Sum-rule bounds on the frontier π polarizability of 2-nitrophenol

2-Nitrophenol, C₆H₅NO₃, has the SMILES Oc1ccccc1[N+](=O)[O-], whose order numbers its heavy atoms. It is held planar, with these (y, z) in Å: O1 (2.25, 0.74), C2 (1.08, 0.10), C3 (1.09, −1.31), C4 (−0.09, −2.03), C5 (−1.34, −1.38), C6 (−1.38, 0), C7 (−0.19, 0.74), N8 (−0.28, 2.19), O9 (0.78, 2.85), O10 (−1.39, 2.71), H on O1 (2.05, 1.70). The other hydrogens lie on the outer bisectors, with C–H = 1.09 Å. Ĥ is the Coulomb Hamiltonian of 8 of its 12 valence π electrons (64 electrons in all are frozen) in 8 orbitals: π₃² π₄² π₅² π₆² of Hartree–Fock (RHF) in 6-31G, and the 4 virtual π combinations closest to the STO-3G space. Its rounded integrals define a finite-basis problem, not the continuum one. Energies are in Eh, with totals counted from E(RHF) = −508.797 Eh. The Fock levels are π₃ −0.517 (23% on O1), π₄ −0.469 (52% on O9), π₅ −0.392 (30% on C7), π₆ −0.350 (30% on C5), π₇ 0.066 (32% on N8), π₈ 0.198 (28% on C2), π₉ 0.207 (28% on C4) and π₁₀ 0.413 (18% each on C4 and C5). Percentages are uncertified weights of orbitals on atoms and, below, of vectors in excitations i → a of the RHF determinant (only the largest are listed).

ψ is the lowest of 1764 ¹A′ states (in Cs). An excited state n, at ω above it, has strength s = |⟨n|Z|ψ⟩|², where Z sums the electrons' coordinates. Bound α_zz = 2Σs/ω, and likewise α_yy, in atomic units, from the sums m_k = Σsωᵏ, which are expectation values in ψ, and a sharp floor under ω. Bounds are rounded outwards. Widths are taken from the printed bounds; other table entries, intermediate steps and diagnostics use unrounded values.

Z takes ψ into 1763 excited ¹A′ states, as 36% π₅ → π₇, 30% π₆ → π₈ and 6.7% π₆ → π₇. The lowest (53% π₆ → π₇) has ω ≥ Δ = 0.220. Both ψ and Δ come from an untimed diagonalization, and are then verified. The sums are m₀ = 6.39810, m₁ = 2.30715, m₂ = 0.903225 and m₃ = 0.394911. Putting every ω at Δ gives Unsöld's α_zz ≤ 2m₀/Δ = 12.796/0.220 ≈ 58.2. The mean is a₁ = m₁/m₀ = 0.36060, so by convexity α_zz ≥ 12.796/0.36060 ≈ 35.4. With the variance b₁² = m₂/m₀ − a₁² ≈ 0.01114, the worst case is a 2×2 matrix with elements a₁, b₁ and a* that has one level at Δ. That needs a* = 0.220 + 0.01114/(0.36060 − 0.220) ≈ 0.2992, so α_zz ≤ 12.796/(0.36060 − 0.01114/0.2992) ≈ 39.6. From m₃ the true element is a₂ ≈ 0.6105, and 12.796/(0.36060 − 0.01114/0.6105) ≈ 37.37 is a lower bound again. In general the sums through m_2k fix k Lanczos steps, and α_zz = 2m₀/(a₁ − b₁²/(a₂ − b₂²/…)). As the derivatives of 1/ω alternate in sign, this is too low when cut off after a_k (Gauss), and too high when closed by the a* that puts a pole at Δ (Radau):
k | a_k | b_k | a* | α_zz ≥ | ≤ | width/middle
1 | 0.3606 | 0.1055 | 0.2992 | 35.4 | 39.6 | 11%
2 | 0.6105 | 0.3061 | 0.5210 | 37.37 | 38.23 | 2.3%
3 | 0.8279 | 0.3493 | 0.6176 | 37.83 | 38.03 | 0.53%
4 | 1.284 | 0.5074 | 0.6062 | 37.912 | 37.961 | 0.13%
5 | 1.398 | 0.6801 | 0.8041 | 37.928 | 37.943 | 0.040%
6 | 1.452 | 0.6831 | 0.9402 | 37.9337 | 37.9390 | 0.014%

The 6 steps take 18 ms. At k = 2, Gauss puts the rounded strengths 5.643 at 0.322 and 0.755 at 0.649, and Radau 1.388 at 0.220, 4.862 at 0.385 and 0.148 at 0.887. The uncertified spectrum's main lines are 2.09 at 0.272 (55% π₅ → π₇), 0.827 at 0.367 (48% π₆ → π₈) and 1.64 at 0.417 (19% π₅ → π₈). Radau's pole at Δ gives 33% of its bound, but the real level only 7.0% of α_zz. The upper side has 34% of the unrounded slack. The oscillator strengths sum to 2m₁ = 4.61, against 8 active electrons.

Y takes ψ into 1763 excited ¹A′ states, as 23% π₄ → π₇, 19% π₆ → π₉ and 19% π₅ → π₈. The lowest (53% π₆ → π₇) has ω ≥ Δ = 0.220. Here m₀ = 7.401, so α_yy ≤ 14.80/0.220 ≈ 67.3, and then:
k | a_k | b_k | a* | α_yy ≥ | ≤ | width/middle
1 | 0.4269 | 0.09446 | 0.2631 | 34.6 | 37.7 | 8.6%
2 | 0.6939 | 0.3478 | 0.5009 | 35.75 | 36.36 | 1.7%
3 | 0.7739 | 0.3973 | 0.7980 | 36.07 | 36.25 | 0.50%
4 | 1.232 | 0.5557 | 0.9312 | 36.168 | 36.216 | 0.13%

By each table's last row, the difference α_zz − α_yy lies in [1.7177, 1.7710], and its sign is settled at k = 2. At a frequency ν < 0.220, 2/ω becomes 1/(ω − ν) + 1/(ω + ν). At k = 6, the ν² coefficient of α_zz lies in [392.5, 394.3], and α_zz(ν) in:
ν | k = 1 | k = 2 | k = 6
0.066 | [36.7, 42.1] | [38.9, 40.3] | [39.740, 39.756]
0.13 | [40.7, 52.6] | [44.3, 48.3] | [46.34, 46.48]
0.2 | [51.2, 144.3] | [59.6, 107.7] | [71.0, 78.7]